Testing seven moments of four fermion modes

The c are fermion operators, and n = c†c. Does any state have these means?
  (a) ⟨n₂⟩ = 0.1, ⟨n₃⟩ = 0.3, ⟨n₄⟩ = 0.85, ⟨n₁n₄⟩ = 0.35, ⟨n₃n₄⟩ = 0.25, ⟨n₂c†₁c₄⟩ = −0.2, ⟨n₂c†₃c₄⟩ = 0.05
  (b) ⟨n₂⟩ = 0.45, ⟨n₃⟩ = 0.55, ⟨n₄⟩ = 0.3, ⟨n₁n₄⟩ = 0.05, ⟨n₃n₄⟩ = 0.05, ⟨n₂c†₁c₄⟩ = −0.2, ⟨n₂c†₃c₄⟩ = −0.1
  (c) ⟨n₂⟩ = 0.06, ⟨n₃⟩ = 0.94, ⟨n₄⟩ = 0.8, ⟨n₁n₄⟩ = 0.06, ⟨n₃n₄⟩ = 0.54, ⟨n₂c†₁c₄⟩ = −0.2, ⟨n₂c†₃c₄⟩ = 0.1
  (d) ⟨n₂⟩ = 0.5, ⟨n₃⟩ = 0.3, ⟨n₄⟩ = 0.6, ⟨n₁n₄⟩ = 0, ⟨n₃n₄⟩ = 0.1, ⟨n₂c†₁c₄⟩ = 0.4, ⟨n₂c†₃c₄⟩ = −0.3

(a) For A = x₁·c†₁c₄ + x₂·n₂ + x₃·c†₄c₃ with real x, every state has ⟨A†A⟩ = xᵀMx ≥ 0 (the G condition). Here Mᵢⱼ is the real part of ⟨Oᵢ†Oⱼ⟩, for the operators O in A. The given means are real, so the adjoint of each operator has the same mean:
  M₁₁ = ⟨n₄⟩ − ⟨n₁n₄⟩; M₁₂ = ⟨n₂c†₁c₄⟩; M₁₃ = 0
  M₂₂ = ⟨n₂⟩; M₂₃ = ⟨n₂c†₃c₄⟩
  M₃₃ = ⟨n₃⟩ − ⟨n₃n₄⟩
With the given numbers, M = [[0.5, −0.2, 0], [−0.2, 0.1, 0.05], [0, 0.05, 0.05]]. No principal 2 × 2 minor is negative. Completing squares,
  20xᵀMx = (x₂ + x₃)² + (−4x₁ + x₂)² − 6x₁².

The squared forms are independent, so a negative coefficient makes xᵀMx negative for some x, and no state has these means. For example, A = 2n₂ + c†₁c₄ − c†₄c₃ demands 4⟨n₂⟩ + ⟨n₃⟩ + ⟨n₄⟩ − ⟨n₁n₄⟩ − ⟨n₃n₄⟩ + 4⟨n₂c†₁c₄⟩ − 4⟨n₂c†₃c₄⟩ ≥ 0, but 4·0.1 + 0.3 + 0.85 − 0.35 − 0.25 + 4·(−0.2) − 4·0.05 = −0.05.

(b) With the given numbers, M = [[0.25, −0.2, 0], [−0.2, 0.45, −0.1], [0, −0.1, 0.5]]. Completing squares,
  20xᵀMx = (1/5)(5x₁ − 4x₂)² + (2/5)(−x₂ + 5x₃)² + (27/5)x₂².

No square has a negative coefficient, which proves nothing by itself. But the means are those of 2|1100⟩ + 3|1010⟩ + |1001⟩ − |0110⟩ + 2|0101⟩ + |0011⟩ (created in the order of the modes), of squared norm 20.

(c) With the given numbers, M = [[0.74, −0.2, 0], [−0.2, 0.06, 0.1], [0, 0.1, 0.4]]. Completing squares,
  50xᵀMx = (5/4)(x₂ + 4x₃)² + (1/28)(−40x₁ + 7x₂)² − (141/7)x₁².

No state has these means: A = 3n₂ + c†₁c₄ − c†₄c₃ demands 9⟨n₂⟩ + ⟨n₃⟩ + ⟨n₄⟩ − ⟨n₁n₄⟩ − ⟨n₃n₄⟩ + 6⟨n₂c†₁c₄⟩ − 6⟨n₂c†₃c₄⟩ ≥ 0, but 9·0.06 + 0.94 + 0.8 − 0.06 − 0.54 + 6·(−0.2) − 6·0.1 = −0.12.

(d) With the given numbers, M = [[0.6, 0.4, 0], [0.4, 0.5, −0.3], [0, −0.3, 0.2]]. Completing squares,
  10xᵀMx = (1/2)(−3x₂ + 2x₃)² + (1/2)(8x₁ + x₂)² − 26x₁².

No state has these means: A = −n₂ + c†₁c₄ − c†₄c₃ demands ⟨n₂⟩ + ⟨n₃⟩ + ⟨n₄⟩ − ⟨n₁n₄⟩ − ⟨n₃n₄⟩ − 2⟨n₂c†₁c₄⟩ + 2⟨n₂c†₃c₄⟩ ≥ 0, but 0.5 + 0.3 + 0.6 − 0.1 − 2·0.4 + 2·(−0.3) = −0.1.